Heat-bath dynamics of the paths of a 3-state Markov chain

A doubly infinite sequence of the letters a, b, c is a stationary Markov chain, whose transition matrix is [[3,3,0], [3,1,2], [1,4,1]]/6. At rate 1 each site is redrawn given all the others. Bound the generator's gap Δ in equilibrium.

All bounds are rounded outwards (lower ones down, upper ones up). The percentage width comes from the printed bounds, as does the percentage after “at least”, which is rounded down.

Minus the generator is H = Σhᵢ, with projectors hᵢ = 1 − (conditional average over site i). In each context, with a dot for that site, the odds of a:b:c are
1:1:0 in a·a
3:1:0 in a·b
9:3:2 in b·a
9:1:8 in b·b
0:1:1 in b·c
3:12:1 in c·a
3:4:4 in c·b
0:8:1 in c·c
Elsewhere its value is forced.
The moves connect all fillings of 2 or more sites, so only constants are invariant.

Path coupling gives Δ ≥ κ if a one-site difference between two copies always heals faster, by κ, than it spreads. The same update rule extends to forbidden configurations, so the copies may pass through those. The difference heals at rate 1, and spreads at the total variation by which it shifts a neighbour's law. When the site beyond is a, b, c, that is:
difference | left | right | worst total
a/b | 1/4, 19/63, 17/44 | 2/7, 4/9, 1/2 | 39/44
a/c | 1/2, 9/14, 3/16 | 5/16, 21/44, 1/9 | 345/308
b/c | 3/4, 1/2, 52/99 | 15/28, 61/198, 7/18 | 9/7
So κ = 1 − 9/7 = −2/7, which fails.

On 2 free sites (in parentheses) between fixed ones, the slowest blocks of H are
a(aa,ab,ba,bb,bc)b: [[27,−9,−18,0,0], [−27,36,0,−9,0], [−18,0,36,−2,−16], [0,−27,−18,61,−16], [0,0,−18,−2,20]]/36, characteristic polynomial x(x − 1)(x − 2)(48x² − 96x + 35), eigenvalues 0, (12 − √39)/12, 1, (12 + √39)/12, 2
a(ab,bb,bc)c: [[1,−1,0], [−3,5,−2], [0,−2,2]]/4, characteristic polynomial x(8x² − 16x + 5), eigenvalues 0, (4 − √6)/4, (4 + √6)/4
b(aa,ab,ba,bb,bc,ca,cb,cc)b: eigenvalues 0, 0.496, 0.739, 1.26, 1.50, …
b(ab,bb,bc,cb,cc)c: [[9,−1,0,−8,0], [−9,26,−9,−8,0], [0,−9,18,0,−9], [−9,−1,0,12,−2], [0,0,−9,−16,25]]/18, characteristic polynomial x(x − 1)(x − 2)(162x² − 324x + 125), eigenvalues 0, (18 − √74)/18, 1, (18 + √74)/18, 2
c(ab,bb,bc,cb,cc)c: [[144,−72,0,−72,0], [−54,225,−99,−72,0], [0,−99,121,0,−22], [−54,−72,0,148,−22], [0,0,−176,−176,352]]/198, characteristic polynomial x(x − 1)(x − 2)(81x² − 162x + 62), eigenvalues 0, (9 − √19)/9, 1, (9 + √19)/9, 2

A short certificate, checked exactly, is M = 0.5{h₁,h₂} + 0.5{h₂,h₃} + {h₁,h₃} + ΣᵢΣ_P aᵢ(P) Pᵢ ≥ 0, where h = ΣP, with one projector P for each context:
context | a₁, a₂, a₃ | 1 − Σa
a·a | 0.25, 0.38, 0.14 | 0.23
a·b | 0.2, 0.45, 0.12 | 0.23
b·a, c·a | 0.2, 0.4, 0.17 | 0.23
b·b | 0.1, 0.4, 0.27 | 0.23
b·c | 0.14, 0.37, 0.26 | 0.23
c·b | 0.3, 0.35, 0.12 | 0.23
c·c | 0.15, 0.4, 0.22 | 0.23
The anticommutators have total weight 1 at each distance up to 2, as in H², and farther terms commute and have products ≥ 0. So the translates of M add up to at most H² − 0.23H, and Δ ≥ 0.23.

The transfer matrix on a, b, c is [[3,3,0], [3,1,2], [1,4,1]]/6. From (x − 1)(18x² + 3x − 2) = 0 its top eigenvalue is 1, with left vector (17, 15, 6) and right (1, 1, 1). So P(aa) = 17/76, P(ab) = 17/76, P(ba) = 15/76, P(bb) = 5/76, P(bc) = 5/38, P(ca) = 1/38, P(cb) = 2/19, P(cc) = 1/38.

Upper bounds. A test function Σₓe^(ikx)uₓ gives Δ ≤ f/S, its Dirichlet form over its variance, per site. Below, [w] is 1 where the string w occurs and 0 elsewhere. For u = [b] − [c] at k = π, f sums probability × rate × |change|² over one direction of each move that contributes: a(b→a)a 17/152 × 1/2 × 1; a(b→a)b 17/456 × 3/4 × 1; b(b→a)a 5/152 × 9/14 × 1; b(b→a)b 5/456 × 1/2 × 1; b(c→a)a 5/228 × 9/14 × 1; b(c→a)b 5/57 × 1/2 × 1; b(c→b)a 5/228 × 3/14 × 4; b(c→b)b 5/57 × 1/18 × 4; b(c→b)c 5/228 × 1/2 × 4; c(b→a)a 1/19 × 3/16 × 1; c(b→a)b 1/57 × 3/11 × 1; c(c→a)a 1/228 × 3/16 × 1; c(c→a)b 1/57 × 3/11 × 1; c(c→b)a 1/228 × 3/4 × 4; c(c→b)b 1/57 × 4/11 × 4; c(c→b)c 1/228 × 8/9 × 4. S is the Fourier sum of the covariances at all distances, and both come from unrounded values. The best few distinct bounds from each length of string, with k the best multiple of π/2 or π/3 for each u:
u | mean | covariance at distance 0, 1, … | k | S | f | Δ ≤
[b] | 15/38 | 345/1444, −65/722, 15/361 | π | 555/988 | 0.159 | 0.284
[a] − [b] | 1/19 | 303/361, −97/722, 167/1444 | π | 363/247 | 0.5983 | 0.408
[a] − [c] | 11/38 | 753/1444, 101/722, 25/722 | 0 | 0.8963 | 0.4135 | 0.462
[b] − [c] | 9/38 | 717/1444, −145/722, 32/361 | π | 1191/988 | 437/1344 | 0.270
[bc] | 5/38 | 165/1444, −25/1444, 155/12996 | π | 185/988 | 46/399 | 0.616
[cb] | 2/19 | 34/361, −4/361, 40/3249 | π | 2/13 | 23/228 | 299/456
[abc] | 17/228 | 0.0690, −289/51984, −289/51984 | π | 0.07695 | 0.05687 | 0.740
[bcb] | 5/57 | 260/3249, −25/3249, 115/9747 | π | 100/741 | 0.0865 | 0.641
Optimizing u on 2, 3, 4, 5, 6 sites (5, 13, 34, 89, 233 parameters, 0.2 s) gives Δ ≤ 0.2584, 0.25511, 0.25501, 0.25500, 0.25500 at k = π.

Lower bounds. Let εₘ be the least nonzero level of m consecutive terms with the worst fixed boundary. Terms more than 1 apart commute, so their products are ≥ 0, and ‖h‖ ≤ 1. Squaring the block and adding its translates, as Knabe did, then gives Δ ≥ (mεₘ − 1)/(m − 1). Gosset and Mozgunov's weights j(m + 1 − j) on the terms give (28/27)(ε₆ − 3/28) at m = 6. More flexibly, a semidefinite program makes Σᵢⱼhᵢhⱼ/(m − |i − j|) − γΣhᵢ/m + Y⊗1 − 1⊗Y ≥ 0 on the block, where Y acts on the excited states of m − 1 terms, within each class of strings that they connect. Over all translates Y cancels and only distant products are missing, so H² ≥ γH and Δ ≥ γ.
m | largest matrix | εₘ ≥ | that boundary | Knabe | Gosset–Mozgunov | unknowns in Y | γ | seconds
2 | 8 | 0.3876 | a…c | none | none | 16 | 0.180 | 0.03
3 | 21 | 0.3596 | a…c | 0.0394 | 0.0827 | 155 | 0.2497 | 0.06
4 | 55 | 0.3292 | a…c | 0.1056 | 0.153 | 1180 | 0.25438 | 0.6
5 | 144 | 0.3107 | a…c | 0.138 | 0.183 | 8394 | 0.25480 | 76
6 | 377 | 0.2982 | a…c | 0.157 | 0.198 | – | not run | 0.4

What mattered at m = 4. Each version of that inequality is limited by a worst block state (uncertified), whose products at distance 0, 1, … add up to about the best γ, in units of its energy. With Y = 0 it has 12, 27, 38, 23% of its energy on successive terms, whereas Y forces equal shares.
version | % of its energy in the leading contexts | products by distance | γ
Y = 0 | b·c: 31, a·b: 30, a·a: 12, b·b: 10, the rest: 17 | 1.000, −0.901, 0.011, ≈0 | 0.110
no products beyond distance 1 | a·a: 21, b·b: 19, a·b: 15, b·a: 15, the rest: 30 | 1.000, −0.773 | 0.226
full | a·a: 24, b·b: 15, b·a: 15, a·b: 15, the rest: 31 | 1.000, −0.758, 0.012, 0.0003 | 0.25438

So 0.25480 ≤ Δ ≤ 0.25500, a width of 0.078% of the upper bound. The level ε₆ exceeds Δ by at least 16%.